Ground state of 30 particles with the Coulomb repulsion 1/r in a 3D harmonic trap

30 identical classical particles move in 3 dimensions, each with the energy U = ρ²/2 at distance ρ from the centre. Each of the 435 pairs adds v = 1/r, with r the straight-line distance. Enclose the lowest energy E₀ over all configurations.

Bounds are rounded outwards (lower ones down, upper ones up). Gaps come from the printed bounds.

The tangent in r² at r = 3.11 gives v ≥ 0.48231 − 0.016623r² (rounded outwards). As Σ_pairs r² ≤ 30 Σρ², each particle is left with U − 0.49869ρ² ≥ 0, and E₀ ≥ 209.8.

The best of 600 numerical descents (point group C2), with its particles grouped by ρ, and with distances and energies from the unrounded positions:
particles | ρ | nearest r | ΣU | Σv within
4 | 0.98 to 1.02 | 1.55 to 1.58 | 2.013 | 3.663
26 | 2.37 to 2.51 | 1.55 to 1.72 | 76.079 | 109.627
Pairs between rows add 42.894. The total, verified and rounded up, gives E₀ ≤ 234.28.

Let K(x, x′) = Σ_m K_m(ρ, ρ′) P_m(cos γ), with Legendre polynomials of the angle γ at the centre. If each K_m is a positive semidefinite form in a few functions of ρ, then Σ_ij K, with i = j included, is a sum of squares. Subtracting it and sharing the one-body terms among the pairs gives E₀ ≥ 435 min [v − 2K(x, x′) + W(x) + W(x′)] with W = [U − K(x, x)]/29. With functions adapted to the trial configuration above, a semidefinite program picks K at sampled positions, and the minimum is then bounded rigorously on small cells, and far out by the growth of U. Its dual, the relaxed optimum, is a pair distribution that no configuration need have. The table gives its (uncertified) particle count and mean ρ in zones cut midway between the rows above. Gaps are relative to 30a|v′(a)| = 18.6, with a = 1.61 the median nearest distance.
functions for m = 0, 1, … | relaxed optimum | lower bound | gap | seconds
3 1 1 1 | 1.95 at 1.1, 28.05 at 2.13 | 223.9 | 56% | 4.2
4 3 2 1 1 1 | 0.8 at 0.88, 29.2 at 2.22 | 231.44 | 15% | 4.9
5 3 3 2 2 1 1 1 | 2.77 at 0.87, 27.23 at 2.36 | 233.73 | 3.0% | 5.2
6 4 4 3 3 2 2 2 1 1 | 3.92 at 1, 26.08 at 2.42 | 234.14 | 0.75% | 8.0
7 5 5 4 4 3 3 2 2 2 2 1 1 | 3.97 at 1, 26.03 at 2.42 | 234.16 | 0.65% | 6.7

A harmonic costs nothing on a thin shell where its own sum vanishes. On the trial's largest row, the unrounded angles give Σ_ij P_m(cos γ) = 0.002, 0.004, 0.32, 0.15, 0.32, 0.21, 1.32, 21.31, 125.28, 47.24, 9.07, 3.48 for m = 1 to 12. Of the best kernel's gap of 0.12 (with shares from unrounded values), 36% is the trial's Σ_ij K, led by m = 8 (16%), m = 5 (7%), m = 7 (4%) and m = 4 (4%). Passing from sampled positions to whole cells loses 13%, and the rest is pairs above the minimum.

The number n of particles with ρ < 1.6875 is 4 in the trial and 3.97 in the best kernel's relaxed optimum. Once n is fixed, pairs with two, one or no particles there can have separate minima. For n = 4 a new kernel gives 6 × 0.53943 + 104 × 0.53844 + 325 × 0.53825 ≥ 234.16. One more kernel is made for n = 0 to 3 together and one for n = 5 to 30 together (20 s in all), and each n takes the best bound from any kernel, the earlier ones included:
n | E, at least
0 to 1 | 234.32
2 | 234.26
3 | 234.20
4 | 234.16
5 | 234.22
6 | 234.29
7 to 30 | 234.36
Bounds above 234.28 rule out all but n = 2 to 5 for a ground state. In all, 234.16 ≤ E₀ ≤ 234.28, a gap of 0.65% against the tangent's 132%.